Five electrons on a sphere

Five electrons move on a continuous sphere of radius R = 1.5 bohr. In units of R and ħ²/mR², and with angular momenta l, H = Σ½lᵢ² + ΣV over ten pairs, with V = 1.5/r along the chord r. E is the lowest level of symmetry ⁶D°.

Bounds are rounded outwards (lower ones down, upper ones up). Gaps come from the printed numbers.

Shells l = 0, 1, 2, 3, … have energies 0, 1, 3, 6, … This symmetry first occurs in the configuration sp³d, and has 1, 2, 3, 1, 5, 2, 8, … multiplets at kinetic energies 6, 10, 11, 13, 14, 15, 16, … So r ≤ 2 gives E ≥ 6 + 10 × 0.75 = 13.5.

In Legendre polynomials 1/r = ΣPₖ and r = 4/3 − (4/5)P₁ − (4/21)P₂ − (4/45)P₃ − … By exchange symmetry and angular momentum J, that state and the first of some other symmetries have these numbers of pairs.
pair | J | ⟨1/r⟩ = ⟨P₀⟩ + ⟨P₁⟩ + … | ⟨r⟩ | ⁶D° | ⁴G° | ⁴Dᵉ | ⁴Fᵉ
s², symmetric | 0 | 1 | 4/3 | 0 | 0 | 1 | 1
sp, antisymmetric | 1 | 1 − 1/3 = 2/3 | 8/5 | 3 | 5/2 | 3 | 3
sp, symmetric | 1 | 1 + 1/3 = 4/3 | 16/15 | 0 | 1/2 | 1 | 1
sd, antisymmetric | 2 | 1 + 0 − 1/5 = 4/5 | 48/35 | 1 | 1 | 3/2 | 3/2
sd, symmetric | 2 | 1 + 0 + 1/5 = 6/5 | 136/105 | 0 | 0 | 1/2 | 1/2
p², antisymmetric | 1 | 1 + 0 − 1/5 = 4/5 | 48/35 | 3 | 3/2 | 1 | 1
p², symmetric | 2 | 1 + 0 + 1/25 = 26/25 | 232/175 | 0 | 3/2 | 0 | 0
pd, antisymmetric | 1 | 1 − 1/15 + 1/5 − 9/35 = 92/105 | 48/35 | 3/5 | 0 | 9/10 | 0
pd, antisymmetric | 2 | 1 + 1/5 − 1/5 − 3/35 = 32/35 | 128/105 | 1 | 2/3 | 1/6 | 2/3
pd, antisymmetric | 3 | 1 − 2/5 + 2/35 − 3/245 = 158/245 | 1208/735 | 7/5 | 11/6 | 14/15 | 4/3
pd, symmetric | 3 | 1 + 2/5 + 2/35 + 3/245 = 72/49 | 736/735 | 0 | 1/2 | 0 | 0
For ⁶D°, first order is 6 + 1.5 × (2.0000 + 0.8000 + 2.4000 + 0.5257 + 0.9143 + 0.9029), so E ≤ 17.315. Bazley's V ≥ Π(ΠV⁻¹Π)⁻¹Π, with Π projecting on this configuration, puts 1/⟨r⟩ for ⟨1/r⟩, giving 6 + 1.5 × (1.8750 + 0.7292 + 2.1875 + 0.4375 + 0.8203 + 0.8518) ≈ 16.352, but the untouched levels start at 10, so only that much is proved.

Projecting V + c on all products under a kinetic cut leaves the others above cut − 10c. For example 1/(V + 1.2) ≈ 0.414 − 0.145P₁ − 0.0721P₂ − 0.0425P₃ − … Against Rayleigh–Ritz there, relative to the Coulomb shift 11.2:
cut | multiplets | c | lower | upper | gap | time
13 | 6 | 0 | 13.000 | 17.204 | 38% | 80 ms
16 | 14 | 0 | 16.000 | 17.196 | 11% | 0.16 s
20 | 41 | 0.2 | 17.090 | 17.170 | 0.71% | 0.43 s
25 | 95 | 0.7 | 17.122 | 17.164 | 0.38% | 1.1 s
30 | 206 | 1.2 | 17.133 | 17.162 | 0.26% | 7.5 s (with set-up for all rows)
At the last cut c = 0 would give 17.123. Altogether 17.133 ≤ E ≤ 17.162. In the trial state's main configurations, the projected (and trial) state has weight 0.978 (0.977) in sp³d, 0.009 (0.010) in spd³, 0.009 (0.010) in sp²df and 0.001 (0.001) in spdf², and its pairs average P₁ ≈ −0.161 (−0.162), P₂ ≈ −0.090 (−0.091) and P₃ ≈ −0.021 (−0.021).

The same method encloses those other symmetries' lowest levels.
symmetry | first in | first order | lowest level | against E
⁴G° | sp³d | 6 + 1.5 × (1.6667 + 0.6667 + 0.8000 + 1.2000 + 1.5600 + 0.6095 + 1.1823 + 0.7347) ≈ 18.630 | [17.71, 17.94] | 0.548 to 0.807 above
⁴Dᵉ | s²p²d | 5 + 1.5 × (1.0000 + 2.0000 + 1.3333 + 1.2000 + 0.6000 + 0.8000 + 0.7886 + 0.1524 + 0.6019) ≈ 17.714 | [16.76, 17.01] | 0.123 to 0.402 below
⁴Fᵉ | s²p²d | 5 + 1.5 × (1.0000 + 2.0000 + 1.3333 + 1.2000 + 0.6000 + 0.8000 + 0.6095 + 0.8599) ≈ 17.604 | [16.70, 16.95] | 0.183 to 0.462 below